Ground-state bootstrap of a Kerr oscillator and one linear mode

Bosonic modes a and b have, with no cut-off on the number of quanta,
  H = a†²a² + 4b†b + 2(a†b + b†a).
Bound its lowest eigenvalue E₀ on both sides.

Bounds, including derived ones, are rounded outwards (lower ones down, upper ones up). Widths and growth factors come from the printed numbers.

H conserves a†a + b†b. Means are taken in a ground state, averaged over all phase rotations that fix H and complex conjugation, so they are real. The equations of motion are
  [a, H] = 2a†a² + 2b
  [b, H] = 2a + 4b
Stationarity, ⟨[O, H]⟩ = 0, gives
  O = a†b: −2⟨a†b†a²⟩ + 2⟨a†a⟩ + 4⟨b†a⟩ − 2⟨b†b⟩ = 0
No operator lowers the ground energy, so ⟨O†[H, O]⟩ ≥ 0:
  O = a: −2⟨a†²a²⟩ − 2⟨b†a⟩ ≥ 0
  O = a†: 2⟨a†²a²⟩ + 4⟨a†a⟩ + 2⟨b†a⟩ ≥ 0
  O = b: −2⟨b†a⟩ − 4⟨b†b⟩ ≥ 0
  O = b†: 2⟨b†a⟩ + 4⟨b†b⟩ + 4 ≥ 0
  O = a†a: −2⟨b†a⟩ ≥ 0
  O = a†b: 2⟨a†²b†a²b⟩ − 2⟨a†b†a²⟩ + 2⟨b†²ab⟩ − 2⟨b†a⟩ − 4⟨b†b⟩ ≥ 0

A product of two consecutive integers is nonnegative, so it may be subtracted:
  H − 0.501(a†a − 1)(a†a − 2) = 0.499a†²a² + 1.002a†a + 2(a†b + b†a) + 4b†b − 1.002
This equals −1.002 + 0.499(a†²)(a²) + v†Gv, where the positive pivots of G's Gaussian elimination show that it is a sum of squares:
  v = (b, a), G = [4, 2; 2, 1.002], pivots ≈ 4.0, 0.0020
    v†Gv = 1.002a†a + 2(a†b + b†a) + 4b†b
So E₀ ≥ −1.002.

By themselves, squares O†O with O above weight 2 add nothing, since their leading terms can't cancel. They count in the rows that impose both ⟨O†O⟩ ≥ 0 and ⟨O†[H, O]⟩ ≥ 0. The weights are 1 for a and 2 for b. The table has the least and greatest ⟨H⟩ that the constraints allow, for all O up to a weight, from exactly checked semidefinite duals. The width between them is relative to 0.578, the best upper bound's gain over the best coherent state, whose energy is about −0.25.

constraints | free moments | lower | upper | width | seconds
squares only | 4 | −1.001 | none | — | 0.04
both, weight 2 | 5 | −1.001 | −0.124 | 1.5 | 0.08
both, weight 3 | 9 | −0.828427125 | −0.489 | 0.59 | 0.2
both, weight 4 | 14 | −0.828427125 | −0.828427124 | 1.7×10⁻⁹ | 0.4

A trial state with 30 oscillator states a mode gives E₀ ≤ −0.828427124. With constraints left out at weight 3, and a looser tolerance that alone can cost up to 6×10⁻⁹, each bound's distance from the opposite end of the best interval, [−0.828427125, −0.828427124], grows by the factor in brackets:

restriction | lower | upper
O above weight 2 only annihilates | −1.001 (×1.7×10⁸) | −0.124 (×2.1)
O above weight 2 has at most one creation operator | −0.828427126 (×2.0) | −0.316 (×1.5)
no O above weight 2 mixes modes | −0.922 (×9.4×10⁷) | −0.341 (×1.4)
⟨O†[H, O]⟩ ≥ 0 only to weight 2, stationarity kept | −0.922 (×9.4×10⁷) | −0.124 (×2.1)
⟨O†O⟩ only to weight 2 | −0.984 (×1.6×10⁸) | −0.298 (×1.6)

With ⟨H⟩ at most the trial state's energy, the constraints bound other means, beside uncertified values.

mean of | certified at weight 3 | an optimum with squares only
a†a | [0.85355, 0.85356] | 1.00
b†b | [0.14644, 0.14645] | 0.25
a†²a² | [−0.00001, 0.00001] | 0 within 10⁻⁴
a†b + b†a | [−0.70711, −0.70710] | −1.00
a†b†ab | [−0.00001, 0.00001] | not fixed

The best coherent state, rounded to a = −0.7 and b = 0.4, gives E₀ ≤ −0.239. On the Fock states |0, 1⟩, |1, 0⟩,
  H = [4, 2; 2, 0],
and the vector (−0.41, 1) gives E₀ ≤ −0.82835. The ratio ⟨a†²a²⟩/⟨a†a⟩² is in [0, 0.0001], so the number distribution is narrower than Poisson's. The covariance of a†a and b†b is negative, in [−0.12502, −0.12498].